²²Ne in the p1/2–s1/2–d5/2 shell model with a surface delta force, spin 0

²²Ne is modelled as four protons and six neutrons outside an inert ¹²C core, in the finite basis of the orbits 0p1/2, 1s1/2 and 0d5/2 at ε = 0, 3.1 and 3.9 MeV. They interact only through the surface delta force −4πA δ(Ω₁₂), with all radial integrals set to 1 and A = 1.2 MeV. Bound E, the lowest of the 256 levels with spin I = 0 and either parity.

Bounds are rounded outwards (lower ones down, upper ones up). Gaps come from the printed numbers, and each set of other percentages is rounded to sum to 100%.

Diagonal elements of the interaction V, in MeV:
p1/2–p1/2, J = 0, 1: −1.20, −1.20
p1/2–s1/2, J = 0, 1: −2.40, −1.60 (T = 0) and 0, −0.80 (T = 1)
p1/2–d5/2, J = 2, 3: −2.40, −1.37 (T = 0) and 0, −1.03 (T = 1)
s1/2–s1/2, J = 0, 1: −1.20, −1.20
s1/2–d5/2, J = 2, 3: −0.96, −2.40 (T = 0) and −1.44, 0 (T = 1)
d5/2–d5/2, J = 0…5: −3.60, −1.95, −0.82, −1.10, −0.34, −1.71
Between J = 0 pairs in p1/2, s1/2, d5/2, V ≈ [−1.20, −1.20, −2.08; −1.20, −1.20, −2.08; −2.08, −2.08, −3.60].

Average over all determinants of protons (p1/2)² (s1/2)², neutrons (p1/2)² (s1/2)² (d5/2)². Pair counts times means of the unrounded V, isospin 0 then 1, are 3·(−1.200) + 3·(−1.200) for p1/2–p1/2, 4·(−1.800) + 12·(−0.600) for p1/2–s1/2, 2·(−1.800) + 6·(−0.600) for p1/2–d5/2, 3·(−1.200) + 3·(−1.200) for s1/2–s1/2, 2·(−1.800) + 6·(−0.600) for s1/2–d5/2 and 1·(−0.720) for d5/2–d5/2. With Σε = 20.2, this centroid, taken without regard to spin, is −23.72.

H is the sum over 45 pairs of V + (ε₁ + ε₂)/9, whose lowest eigenvalues, with their (J, T), are at least −5.363 (0⁺, 1), −2.896 (1⁺, 0), −2.666 (3⁺, 0), −2.056 (0⁻, 0) and −1.967 (2⁻, 0). So E ≥ 45·(−5.363) ≥ −241.34. By Yang's bound one pair state holds at most 10·12/(2·20) = 3 pairs, so filling the multiplets gives E ≥ 9·(−5.363) + 9·(−2.896) + 21·(−2.666) + 3·(−2.056) + 3·(−1.967) ≥ −142.39.

Minimizing ⟨H⟩ over two-body density matrices that obey necessary conditions gives a lower bound. Coupled to good angular momentum, the matrix has 30 entries, with ⟨I²⟩ = 0 and ⟨T²⟩ ≥ 2. D, Q and G require ⟨O†O⟩ ≥ 0 for O = aa, a†a† and a†a, and T1 and T2 require ⟨O†O + OO†⟩ ≥ 0 for a†a†a† and a†a†a, in blocks labelled by the rank, parity and isospin of O. Where a row's optimum clearly violates a block not yet imposed, one is named. The last row gives up isospin averaging, to fix exactly Z = 4 valence protons.
conditions | blocks, largest size | E ≥ | gap | violated eigenvalue | time
D | 16, 3 | −171.97 | 990% | G(1⁺, 0): −5.6 | 20 ms
DQ | 32, 3 | −166.17 | 947% | G(0⁻, 0): −4.0 | 30 ms
DG | 36, 3 | −47.14 | 72% | Q(1⁺, 0): −0.23 | 30 ms
DQG | 52, 3 | −46.09 | 64% | T2(3/2⁺, 1/2): −0.29 | 30 ms
+T1 | 75, 8 | −43.06 | 42% | T2(3/2⁺, 1/2): −0.16 | 60 ms
+T2 | 102, 24 | −38.46 | 8.4% | – | 0.2 s
+sharp Z | 110, 48 | −38.08 | 5.6% | – | 0.8 s
From above, diagonalization in the better parity sector (2,718 states, 0.1 s) gives −37.32. So −38.08 ≤ E ≤ −37.32 MeV, with the lower bound from the +sharp Z row, whose own certificate isn't printed. Gaps to that upper bound are shares of 13.60 MeV, the trial state's gain below the centroid.

In the trial state, the DQG certificate's squares make up its gap of 8.77 MeV (G 69%, D 26%, Q 5%). Of its 20 G blocks, these matter most. Listed, from unrounded values, are the lowest eigenvalue at the DQ optimum, the MeV lost if the block is dropped, its squares' value in the trial state, and the main transitions in its leading square (where that is well determined).
block | eigenvalue | loss | value | transitions
(3⁺, 0) | −2.47 | 7.3 | 0.74 | 49% d5/2→s1/2, 27% d5/2→d5/2, 24% s1/2→d5/2
(1⁺, 0) | −4.00 | 3.6 | 0.19 | –
(1⁺, 1) | −1.81 | 2.9 | 1.22 | 43% d5/2→d5/2, 29% s1/2→s1/2, 28% p1/2→p1/2
(3⁻, 0) | −2.47 | 2.0 | 0.62 | 63% d5/2→p1/2, 37% p1/2→d5/2
(3⁺, 1) | −0.49 | 1.9 | 1.65 | 38% d5/2→d5/2, 37% d5/2→s1/2, 25% s1/2→d5/2
(1⁻, 0) | −4.00 | 1.3 | 0.23 | 66% s1/2→p1/2, 34% p1/2→s1/2
(2⁻, 0) | −2.47 | 0.78 | 0.32 | 72% d5/2→p1/2, 28% p1/2→d5/2
(2⁺, 1) | −0.49 | 0.19 | 0.98 | 44% d5/2→s1/2, 33% d5/2→d5/2, 23% s1/2→d5/2

The orbits' occupations (uncertified), and the number of pairs in the fullest J = 0 isotriplet:
optimum | p1/2 | s1/2 | d5/2 | pairs
DQ | 2.00 | 2.00 | 6.00 | 29.80
DQG | 2.68 | 2.15 | 5.17 | 3.49
+T1 | 3.46 | 1.92 | 4.62 | 3.51
+T2 | 3.49 | 2.08 | 4.42 | 3.03
diagonalization | 3.48 | 1.95 | 4.57 | 3.16

The lowest level of each of these spins, with the same H, has these two lower bounds and upper bound:
I | DQG | +T2, proton number fixed exactly | E ≤
0 | −46.09 | −38.08 | −37.32
2 | −45.92 | −37.17 | −34.97
4 | −44.94 | −34.97 | −32.37
6 | −42.84 | −31.24 | −28.03
8 | −39.48 | −25.47 | −23.59
10 | −34.04 | −15.18 | −14.74
Above the I = 0 level, I = 2 lies at 0.15 to 3.11, I = 4 lies at 2.35 to 5.71 and I = 6 lies at 6.08 to 10.05 MeV, and I = 8 and 10 lie above it too.